³¹P in the d5/2–s1/2–d3/2 shell model with a surface delta force, spin 1/2

³¹P is modelled as seven protons and eight neutrons outside an inert ¹⁶O core, in the finite basis of the orbits 0d5/2, 1s1/2 and 0d3/2 at ε = 0, 0.9 and 5.1 MeV. They interact only through the surface delta force −4πA δ(Ω₁₂), with all radial integrals set to 1 and A = 0.7 MeV for pairs of isospin 0 and 1 MeV for isospin 1. Bound E, the lowest of the 3,279 levels with spin I = 1/2.

Bounds are rounded outwards (lower ones down, upper ones up). Gaps come from the printed numbers, and each set of other percentages is rounded to sum to 100%, counting any unlisted rest.

Diagonal elements of the interaction V, in MeV:
d5/2–d5/2, J = 0…5: −3.00, −1.14, −0.69, −0.64, −0.29, −1.00
d5/2–s1/2, J = 2, 3: −0.56, −1.40 (T = 0) and −1.20, 0 (T = 1)
d5/2–d3/2, J = 1…4: −2.52, −1.00, −0.52, −1.00 (T = 0) and 0, −0.34, 0, −1.14 (T = 1)
s1/2–s1/2, J = 0, 1: −1.00, −0.70
s1/2–d3/2, J = 1, 2: −1.40, −0.84 (T = 0) and 0, −0.80 (T = 1)
d3/2–d3/2, J = 0…3: −2.00, −0.84, −0.40, −0.84
Between J = 0 pairs in d5/2, s1/2, d3/2, V ≈ [−3.00, −1.73, −2.45; −1.73, −1.00, −1.41; −2.45, −1.41, −2.00].

Average over all determinants of protons (d5/2)⁶ (s1/2)¹, neutrons (d5/2)⁶ (s1/2)². Pair counts times means of the unrounded V, isospin 0 then 1, are 21·(−0.900) + 45·(−0.600) for d5/2–d5/2, 9·(−1.050) + 27·(−0.500) for d5/2–s1/2 and 1.5·(−0.700) + 1.5·(−1.000) for s1/2–s1/2. With Σε = 2.7, this centroid, taken without regard to spin, is −68.70.

H is the sum over 105 pairs of V + (ε₁ + ε₂)/14, whose lowest eigenvalues, with their (J, T), are at least −5.754 (0, 1), −3.945 (1, 0), −3.202 (2, 1) and −2.309 (3, 0). So E ≥ 105·(−5.754) ≥ −604.17. By Sasaki's bound one pair state holds at most (15 − 1)/2 = 7 pairs, so filling the multiplets gives E ≥ 21·(−5.754) + 21·(−3.945) + 63·(−3.202) ≥ −405.41.

Minimizing ⟨H⟩ over two-body density matrices that obey necessary conditions gives a lower bound. Coupled to good angular momentum, the matrix has 63 entries, with ⟨I²⟩ = 3/4 and ⟨T²⟩ ≥ 3/4. D, Q and G require ⟨O†O⟩ ≥ 0 for O = aa, a†a† and a†a, and T1 and T2 require ⟨O†O + OO†⟩ ≥ 0 for a†a†a† and a†a†a, in blocks labelled by the rank and isospin of O. Where a row's optimum clearly violates a block not yet imposed, one is named.
conditions | blocks, largest size | E ≥ | gap | violated eigenvalue | time
D | 10, 5 | −387.05 | 5525% | G(1, 0): −12 | 50 ms
DQ | 20, 5 | −163.82 | 1581% | G(1, 0): −2.8 | 70 ms
DG | 22, 8 | −82.69 | 147% | Q(3, 0): −0.15 | 0.1 s
DQG | 32, 8 | −81.85 | 132% | T2(3/2, 1/2): −0.19 | 0.1 s
+T1 | 45, 22 | −81.65 | 129% | T2(3/2, 1/2): −0.12 | 0.3 s
+T2 | 60, 66 | −78.37 | 71% | – | 1 s
From above, diagonalization (44,133 states, 9 s) gives −74.36. So −78.37 ≤ E ≤ −74.36 MeV, with the lower bound from the +T2 row, whose own certificate isn't printed. Gaps to that upper bound are shares of 5.66 MeV, the trial state's gain below the centroid.

In the trial state, the DQG certificate's squares make up its gap of 7.49 MeV (G 91%, Q 9%). Of its 12 G blocks, these matter most. Listed, from unrounded values, are the lowest eigenvalue at the DQ optimum, the MeV lost if the block is dropped, its squares' value in the trial state, and the main transitions in its leading square.
block | eigenvalue | loss | value | transitions
(1, 0) | −2.82 | 13 | 0.68 | 47% d3/2→d5/2, 21% d3/2→d3/2, 11% s1/2→s1/2
(1, 1) | −1.38 | 4.1 | 1.61 | 48% d3/2→d5/2, 25% d5/2→d5/2, 11% s1/2→s1/2
(3, 0) | −2.54 | 3.3 | 1.30 | 29% s1/2→d5/2, 26% d5/2→d5/2, 25% d5/2→s1/2
(2, 1) | −0.64 | 2.9 | 0.98 | 30% s1/2→d5/2, 27% d3/2→s1/2, 24% d3/2→d5/2
(2, 0) | −2.68 | 2.5 | 0.97 | 32% d3/2→d5/2, 26% d3/2→s1/2, 12% s1/2→d3/2
(4, 0) | −1.33 | 0.48 | 0.34 | 77% d3/2→d5/2, 23% d5/2→d3/2
(3, 1) | −0.61 | 0.33 | 0.92 | 30% s1/2→d5/2, 30% d5/2→d5/2, 19% d5/2→s1/2
(5, 0) | −0.61 | 0.0061 | 0.04 | 100% d5/2→d5/2

The orbits' occupations (uncertified), and the number of pairs in the fullest J = 0 isotriplet:
optimum | d5/2 | s1/2 | d3/2 | pairs
DQ | 7.52 | 2.39 | 5.09 | 24.74
DQG | 9.37 | 2.90 | 2.73 | 4.05
+T1 | 9.24 | 2.90 | 2.86 | 4.13
+T2 | 9.97 | 3.05 | 1.98 | 3.41
diagonalization | 10.80 | 2.78 | 1.42 | 3.04

With ⟨H⟩ ≤ −74.36 added, the last rung proves that the lowest state has, on average, 7.95 to 11.72 nucleons in d5/2, 1.28 to 3.99 in s1/2 and 0.25 to 4.18 in d3/2. So d5/2 holds at least 0.28 fewer than the 12 of simple filling.